Delsarte–Yudin bounds for 105 particles on the sphere S³ with the Coulomb repulsion 1/r

N = 105 classical particles lie on the unit sphere in ℝ⁴, and r is the chord between two. The energy E sums 1/r over all 5460 pairs, and E₀ is its minimum.

Bounds are rounded outwards (lower ones down, upper ones up). Gaps come from the printed bounds, and shares of the gap are rounded so that they add up.

With t = x·y = 1 − r²/2, a pair has f(t) = 1/(2 − 2t)^(1/2). The zonal polynomials of S³ are P₁ = t, P₂ = (4t² − 1)/3, P₃ = 2t³ − t, P₄ = (16t⁴ − 12t² + 1)/5, P₅ = (16t⁵ − 16t³ + 3t)/3, P₆ = (64t⁶ − 80t⁴ + 24t² − 1)/7, P₇ = 16t⁷ − 24t⁵ + 10t³ − t, … By the addition theorem, each structure factor S_k = 1 + (2/105) Σ_pairs P_k(t) is a sum of squares. For h = Σ c_k P_k,
E = 5512.5 c₀ − 52.5 h(1) + Σ_pairs (f − h) + 52.5 Σ_(k≥1) c_k S_k,
so E₀ ≥ 5512.5 c₀ − 52.5 h(1) if h ≤ f and c₁, c₂, … ≥ 0.

Where should h touch f? The uniform moments are ⟨t^j⟩ = 0, 1/4, 0, 1/8, 0, 5/64, 0, 7/128, 0, … If S₁ to S_m vanished, a particle's 104 partners would have Σ t^j = 105⟨t^j⟩ − 1 = −1, 101/4, −1, 97/8, −1, 461/64, −1, 607/128, −1, … up to j = m. Rule m, the Gauss or Radau quadrature for these sums, puts w partners at each root t of a polynomial. As f's derivatives are nonnegative, its Hermite interpolant there is an h ≤ f. Each has c_k ≥ 0, and proves E₀ ≥ 52.5 Σ w f. The last column is the rule's own 1 + Σ w P_(m+1)(t), which no real configuration can make negative. The table skips some m, and its entries are calculated from the unrounded t and w.
m | polynomial | t (w) | f(t) | lower bound | S_(m+1)
1 | 104t + 1 | −0.010 (104) | 0.7037 | 3842 | −34
2 | (t + 1)(412t − 97) | −1 (20.63), 0.235 (83.37) | 0.5000, 0.8087 | 4081 | −37
3 | 400t² + 12t − 97 | −0.508 (51.43), 0.478 (52.57) | 0.5759, 0.9784 | 4255 | −19
4 | (t + 1)(582t² − 170t − 97) | −1 (7.29), −0.288 (57.38), 0.580 (39.32) | 0.5000, 0.6232, 1.091 | 4320.3 | −20
7 | 240t⁴ + 32t³ − 168t² − 12t + 13 | −0.816 (13.72), −0.335 (36.28), 0.262 (37.41), 0.755 (16.59) | 0.5247, 0.6120, 0.8233, 1.430 | 4405.7 | −7.8
8 | (t + 1)(1040t⁴ − 224t³ − 624t² + 84t + 39) | −1 (1.76), −0.699 (19.96), −0.203 (35.92), 0.342 (32.2), 0.775 (14.16) | 0.5000, 0.5425, 0.6448, 0.8717, 1.490 | 4411.85 | −6.8
9 | 800t⁵ + 240t⁴ − 704t³ − 144t² + 114t + 9 | −0.877 (7.71), −0.540 (23.57), −0.075 (32.82), 0.405 (27.33), 0.787 (12.55) | 0.5161, 0.5698, 0.6821, 0.9165, 1.532 | 4414.93 | −2.7
10 | (t + 1)(960t⁵ + 80t⁴ − 800t³ − 48t² + 120t + 3) | −1 (0.86), −0.808 (10.76), −0.464 (23.95), −0.025 (30.72), 0.424 (25.57), 0.790 (12.15) | 0.5000, 0.5258, 0.5844, 0.6985, 0.9317, 1.543 | 4415.51 | 2.0
At m = 11, 128t⁶ + 192t⁵ − 80t⁴ − 160t³ + 24t + 1 has a root outside (−1, 1). Rule 10 has S₁₂ = 10, S₁₃ = −2.3, S₁₄ = −3.5, S₁₅ = 0.96, S₁₆ = 1.5.

For an explicit h of degree 7, round the nodes to −0.8, −0.8, −0.35, −0.35, 0.25, 0.25, 0.75, 0.75 (doubled where h is tangent). Calculated unrounded and shown to 5 decimals, f's divided differences are
order 0: 0.52705, 0.52705, 0.60858, 0.60858, 0.8165, 0.8165, 1.41421, 1.41421
order 1: 0.1464, 0.18119, 0.2254, 0.34653, 0.54433, 1.19543, 2.82843
order 2: 0.0773, 0.09825, 0.20188, 0.32967, 1.30221, 3.26599
order 3: 0.04655, 0.09869, 0.21299, 0.88412, 3.92756
order 4: 0.04966, 0.10886, 0.61011, 2.76676
order 5: 0.05638, 0.32339, 1.96059
order 6: 0.17226, 1.05626
order 7: 0.57032
h = 0.52705 + 0.1464(t + 0.8) + 0.0773(t + 0.8)² + 0.04655(t + 0.8)²(t + 0.35) + 0.04966(t + 0.8)²(t + 0.35)² + 0.05638(t + 0.8)²(t + 0.35)²(t − 0.25) + 0.17226(t + 0.8)²(t + 0.35)²(t − 0.25)² + 0.57032(t + 0.8)²(t + 0.35)²(t − 0.25)²(t − 0.75)
= 0.7056 + 0.3558t + 0.30411t² + 0.20187t³ − 0.12541t⁴ + 0.04993t⁵ + 0.7711t⁶ + 0.57032t⁷
= 0.8262 + 0.59709 P₁ + 0.48285 P₂ + 0.37542 P₃ + 0.26202 P₄ + 0.16976 P₅ + 0.08434 P₆ + 0.03565 P₇.
Here f − h = (t + 0.8)²(t + 0.35)²(t − 0.25)²(t − 0.75)² f⁽⁸⁾(ξ)/40320 ≥ 0, h(1) = 2.8333 and E₀ ≥ 4405.

Rule 10 violates S₁₃ ≥ 0. Linear programs go further, with h ≤ f proved in interval arithmetic.
degree | k > 10 held at S_k ≈ 0 | nearest shells t (w) with w ≥ 0.01, uncertified | lower bound | next S_k ≤ −0.002 (k ≤ 30) | seconds
13 | 13 | −0.02 (30.36), 0.425 (25.42), 0.79 (12.12) | 4415.54 | S₁₄ = −5.5 | 0.07
14 | 13, 14 | 0.021 (26.09), 0.433 (24.48), 0.791 (12.01) | 4415.65 | S₁₅ = −4.2 | 0.1
15 | 13, 14, 15 | 0.099 (17.84), 0.443 (22.96), 0.792 (11.89) | 4415.76 | S₁₆ = −3.8 | 0.1
16 | 13, 14, 15, 16 | 0.196 (13.25), 0.457 (20.54), 0.793 (11.77) | 4415.857 | S₁₇ = −2.6 | 0.1
30 | 13, 14, 15, 16, 17, 18, 21, 25, 26, 27 | 0.278 (12.72), 0.474 (17.25), 0.793 (11.67) | 4415.918 | – | 0.1

The best of 1000 numerical descents has, numerically, 19 kinds of site, with t from −1 to 0.834. Its verified energy gives 4415.918 ≤ E₀ ≤ 4416.798. Random positions average 4634.6, so the correlation energy (the amount that the upper bound saves) is 217.8. Relative to the correlation energy, the gap is 264% at degree 1, 154% at 2, 74% at 3, 44% at 4, 5.1% at 7, 2.3% at 8, 0.86% at 9, 0.59% at 10, 0.58% at 13, 0.53% at 14, 0.48% at 15, 0.43% at 16 and 0.40% at 30.

Of the remaining gap of 0.880, Σ (f − h) supplies 36.3% (all shares are uncertified, and from unrounded values). Here the trial's pairs are assigned to the relaxed optimum's nearest shell in t, for the first 7 of 11:
r | partners, relaxed | partners, trial | share of gap
0.643 | 11.7 | 11.68 | 31.1%
1.026 | 17.2 | 18.08 | 4.8%
1.202 | 12.7 | 12.36 | 0.3%
1.425 | 14.7 | 14.06 | under 0.1%
1.490 | 12.1 | 12.32 | under 0.1%
1.640 | 9.48 | 9.77 | under 0.1%
1.740 | 10.2 | 9.94 | under 0.1%
The S_k supply 63.7%, with 18.8% from those that the next table leaves out. Forbidding P_k at degree 30 adds the last column to the relative gap. A 0 means zero within the solvers' tolerance.
k | c_k | relaxed S_k | trial S_k | share of gap | loss
1 | 0.617 | 0 | 2.7×10⁻⁷ | under 0.1% | 605%
2 | 0.523 | 0 | 0.00015 | 0.5% | 227%
8 | 0.0510 | 0 | 0.036 | 11.0% | 4.1%
9 | 0.0210 | 0 | 0.19 | 23.8% | 1.4%
10 | 0.00541 | 0 | 0.23 | 7.3% | 0.052%
11 | 0 | 4.6 | 4.2 | 0% | 0
12 | 0 | 4.3 | 3.8 | 0% | 0
13 | 0.00173 | 0 | 0.22 | 2.3% | 0.076%

No slack term can exceed the gap, so a ground state has every r ≥ 0.27 (by interval bounds on the last f − h; the trial's least is 0.576) and S₁ ≤ 0.880/(52.5c₁) ≤ 0.028, or |Σx| ≤ 1.8.